A ground-state bootstrap for the XZ chain in a field

Each site n ∈ ℤ has a spin ½, with Pauli matrices Xₙ, Yₙ, Zₙ, and

H = Σₙ [−XₙXₙ₊₁ + 1.5 ZₙZₙ₊₁ − Zₙ].

Without a trial state, bound ⟨XₙXₙ₊₁⟩ and the energy per site, e, in every translation-invariant ground state.

Bounds are rounded outwards (lower ones down, upper ones up). Widths and percentages come from the printed bounds.

A ground state is stationary and no local operator A can lower its energy, so ⟨[H, A]⟩ = 0 and ⟨A†[H, A]⟩ ≥ 0. Here

[H, Xₙ] = 2i(−Yₙ + 1.5Zₙ₋₁Yₙ + 1.5YₙZₙ₊₁),
[H, Yₙ] = 2i(Xₙ − Xₙ₋₁Zₙ − 1.5Zₙ₋₁Xₙ − 1.5XₙZₙ₊₁ − ZₙXₙ₊₁),
[H, Zₙ] = 2i(Xₙ₋₁Yₙ + YₙXₙ₊₁).

A semidefinite program over locally translation-invariant density matrices on three spins gives only ⟨XₙXₙ₊₁⟩ ≥ −1. Each line adds one equation, or the real part of one inequality, rescaled and with its strings translated to the origin. It was picked for its gain and brevity, from up to 12 violated ones tried at that step. Its value at the previous optimum and the program's new bound follow. Any last steps that gained almost nothing are left out.
- A = 2Z₁ − iY₁X₂: ⟨2Z₁ + 10X₁X₂ − 3Z₁Z₂ − 4X₁X₃⟩ ≥ 4 (was −14.00), and now ⟨XₙXₙ₊₁⟩ ≥ −0.093.
- A = Y₁Y₂ − 3Z₁Z₂: ⟨2Z₁ + 20X₁X₂ − 3Z₁Z₂ + 12X₁X₃⟩ ≥ 0 (was −8.59), and now ⟨XₙXₙ₊₁⟩ ≥ 0.007.
- A = 3Z₁ + iX₁Y₂: ⟨2Z₁ + 20X₁X₂ + 3Z₁Z₂⟩ ≥ 0 (was −2.73), and now ⟨XₙXₙ₊₁⟩ ≥ 0.066.
- A = 3Z₁ − iY₁X₂: ⟨2Z₁ + 20X₁X₂ − 3Z₁Z₂ − 6X₁X₃⟩ ≥ 6 (was 5.25), and now ⟨XₙXₙ₊₁⟩ ≥ 0.083.

Starting afresh from ⟨XₙXₙ₊₁⟩ ≤ 1:
- A = X₁ + X₂ − iY₁Z₂: ⟨5Z₁ − X₁X₂ + 3Y₁Y₂ − 9Z₁Z₂ − 3Z₁Z₃⟩ ≥ 3 (was −1.00), and now ⟨XₙXₙ₊₁⟩ ≤ 0.953.
- A = Y₁X₂: ⟨2Z₁ − 2X₁X₂ + 2Y₁Y₂ + 2X₁Z₂X₃ − 3Y₁Y₂Z₃ + 3Z₁X₂X₃⟩ = 0 (was −2.48), and now ⟨XₙXₙ₊₁⟩ ≤ 0.930.

Starting afresh from e ≤ 2.620:
- A = X₁X₂ + iX₁Y₂ − Y₁Y₂: ⟨16Z₁ + 4X₁X₂ − 13Z₁Z₂ − 6Z₁Z₃ − 2Z₁X₂X₃ + 6Z₁Z₂Z₃⟩ ≥ 4 (was −40.51), and now e ≤ 0.719.
- A = Y₂ + Z₁Y₂: ⟨Z₁ − 4X₁X₂ + 4Z₁Z₂ − 2Z₁X₂X₃ + 3Z₁Z₂Z₃⟩ ≤ 0 (was 8.08), and now e ≤ 0.183.
- A = 2Z₁ + iX₁Y₂ − iY₁X₂: ⟨6X₁X₂ + Y₁Y₂ − Z₁Z₂ − 2X₁X₃ + 3Z₁Z₃⟩ ≥ 2 (was −5.61), and now e ≤ −0.209.

The state may be averaged over complex conjugation and over the Pauli strings that commute with H, which settles many equations. With the remaining ones that fit the window (for single strings A within it), and the inequalities of all A on k adjacent spins, the bounds are as follows. Widths are those of e, relative to the estimate |e| ≈ 1.67353 from the trial state below.

spins | k | equations | ⟨XₙXₙ₊₁⟩ | e | width / |e| | time
3 | 2 | 2 | 0.135 to 0.898 | −1.831 to −0.968 | 52% | 0.06 s
4 | 3 | 10 | 0.277 to 0.698 | −1.806 to −1.378 | 26% | 0.2 s
5 | 3 | 44 | 0.313 to 0.678 | −1.718 to −1.432 | 17% | 0.5 s
6 | 3 | 184 | 0.325 to 0.629 | −1.718 to −1.480 | 14% | 6 s

A matrix-product state of bond dimension 32 has ⟨XₙXₙ₊₁⟩ = 0.3639 and proves e ≤ −1.67353. On six spins:

conditions | ⟨XₙXₙ₊₁⟩
equations only | −0.639 to 0.763
equations, k = 1 | −0.001 to 0.763
equations, k = 2 | 0.206 to 0.757
equations, k = 3 | 0.325 to 0.629
e ≤ −1.67353 only | 0.253 to 0.674
equations, k = 3, e ≤ −1.67353 | 0.339 to 0.558

The interval from commutators, of width 0.304, is 1.4 times narrower than the one from the trial energy, of width 0.421. On six spins positivity alone gives e ≥ −1.718, and commutators add nothing to these digits. Without a trial state, the best bounds are 0.325 ≤ ⟨XₙXₙ₊₁⟩ ≤ 0.629 and −1.718 ≤ e ≤ −1.480. They come from the first table's row for six spins. The programs' certificates are not printed.